Certifying the spin gap of the cation of thiazole in the Hubbard model

The neutral parent is C₃H₃NS, with the SMILES c1cscn1. Its five heavy atoms, numbered in that order, have one π orbital each, and the five bonds are 1–2–3–4–5 and 1–5. The Hamiltonian is H = −t Σ hᵢⱼ + Σ εᵢnᵢ + U Σ nᵢ↑nᵢ↓, where hᵢⱼ = Σσ (c†ᵢσ cⱼσ + h.c.) hops along a bond. Here t = 1 and U = 4, so energies are in units of t. The site energy εᵢ is −3 on sulfur 3, −0.5 on nitrogen 5, and 0 elsewhere.

For five π electrons in this finite lattice model, E(S) is the lowest energy with total spin S. Which spin lies lowest, and by how much?

Bounds are rounded outwards (lower ones down, upper ones up, after a tiny safety margin that can shift even round values). Gaps and percentages come from the rounded numbers.

The Hückel levels are −3.625, −1.613, −0.677, 0.947 and 1.467, so five free electrons leave an open shell, with one in the orbital at −0.677. Atom by atom, the frontier orbital is (0.47, 0.63, −0.04, −0.53, −0.31) at −0.677.

S | multiplets | free electrons | E(S) ≤ (numerical eigenvector)
1/2 | 75 | −11.15 | −6.691
3/2 | 24 | −8.59 | −5.391
5/2 | 1 | −3.50 | −3.499

The trial states suggest Δ = E(3/2) − E(1/2) ≈ 1.300, but a positive lower bound on Δ needs a lower bound on E(3/2) above −6.691. We minimize ⟨H⟩ over moments for which ⟨A†B⟩ is a positive semidefinite matrix, and verify the dual solution in interval arithmetic. The sector enters as ⟨A†Z⟩ = 0 for Z = Σnᵢ − 5 and the total Sᶻ − S and S⁺, which annihilate a multiplet's top state. Operators that lead to an impossible sector are set to annihilate the state. Rung 0 draws A and B from 1, cᵢσ, nᵢ, nᵢ↑nᵢ↓, cᵢ↑cᵢ↓ and the spins Sᵢ, and each later rung adds a family, all together with adjoints, spin-rotated images and i ↔ j.

rung | added | moments | seconds | E(1/2) ≥ | E(3/2) ≥ | Δ ≥ | Δ ≤
0 | – | 145 and 145 | 0.1 | −9.355 | −7.119 | −0.428 | 3.964
1 | nᵢ↓cᵢ↑ on the 5 atoms | 205 and 205 | 0.1 | −7.163 | −5.800 | 0.891 | 1.772
2 | Sᶻᵢcⱼ↑ + S⁻ᵢcⱼ↓ on the 5 bonds | 410 and 410 | 0.5 | −6.852 | −5.497 | 1.194 | 1.461
3 | Sᶻᵢcₖ↑ + S⁻ᵢcₖ↓ on the 5 pairs i, k two bonds apart | 715 and 715 | 1.9 | −6.772 | −5.455 | 1.236 | 1.381
4 | c†ⱼ↓cᵢ↑cᵢ↓ on the 5 bonds | 1050 and 1050 | 4.4 | −6.758 | −5.430 | 1.261 | 1.367
5 | c†c and cc on all 10 pairs (the D, Q and G conditions) | 1230 and 1230 | 8.7 | −6.723 | −5.392 | 1.299 | 1.332
6 | nᵢcⱼ↑ on the 5 bonds | 1595 and 1595 | 14 | −6.710 | −5.392 | 1.299 | 1.319

Rung 1 is the first to prove Δ > 0, and the last bracket is 1.5% as wide as the expected gap. For the other spins, a certified diagonalization gives E(5/2) ≥ −3.501. So the ground state is a doublet, and these bounds put every other spin at least 1.299 higher. Here the sectors are small enough for verified Cholesky factorizations of H − E. With the numerical eigenvectors they give −6.6917 ≤ E(1/2) ≤ −6.6916 and −5.3918 ≤ E(3/2) ≤ −5.3917, so 1.2998 ≤ Δ ≤ 1.3000. The differences of each rung's two lower bounds, 1.363, 1.355, 1.317, 1.328, 1.331 and 1.318 from rung 1 on, are only estimates. At rung 6, a rotation-invariant mixture with only ⟨S²⟩ ≥ 15/4 has 710 moments and gives E(3/2) ≥ −5.641, a loss of 0.249. Keeping Sᶻ = 3/2 but dropping the condition on S⁺ gives −5.392, with no loss at these digits.

Some uncertified moments at rung 6, beside the trial states', are:

moment | S = 1/2, optimum | S = 1/2, trial | S = 3/2, optimum | S = 3/2, trial
⟨Sᶻ₁⟩ | 0.073 | 0.069 | 0.441 | 0.441
⟨Sᶻ₂⟩ | 0.241 | 0.252 | 0.202 | 0.202
⟨Sᶻ₃⟩ | −0.060 | −0.071 | 0.041 | 0.041
⟨Sᶻ₄⟩ | 0.244 | 0.257 | 0.327 | 0.327
⟨Sᶻ₅⟩ | 0.001 | −0.007 | 0.489 | 0.489
⟨h₁₂⟩ | 0.696 | 0.676 | 0.464 | 0.464
⟨h₁₅⟩ | 1.263 | 1.299 | 0.002 | 0.002
⟨h₂₃⟩ | 1.078 | 1.086 | 1.171 | 1.171
⟨h₃₄⟩ | 0.985 | 0.989 | 0.889 | 0.889
⟨h₄₅⟩ | 0.803 | 0.787 | 0.156 | 0.156
electrons per orbital at −3.625 | 1.818 | 1.823 | 1.768 | 1.768
electrons per orbital at −1.613 | 1.742 | 1.761 | 0.986 | 0.986
electrons per orbital at −0.677 | 1.010 | 0.989 | 1.044 | 1.044
electrons per orbital at 0.947 | 0.210 | 0.205 | 0.325 | 0.325
electrons per orbital at 1.467 | 0.220 | 0.223 | 0.877 | 0.877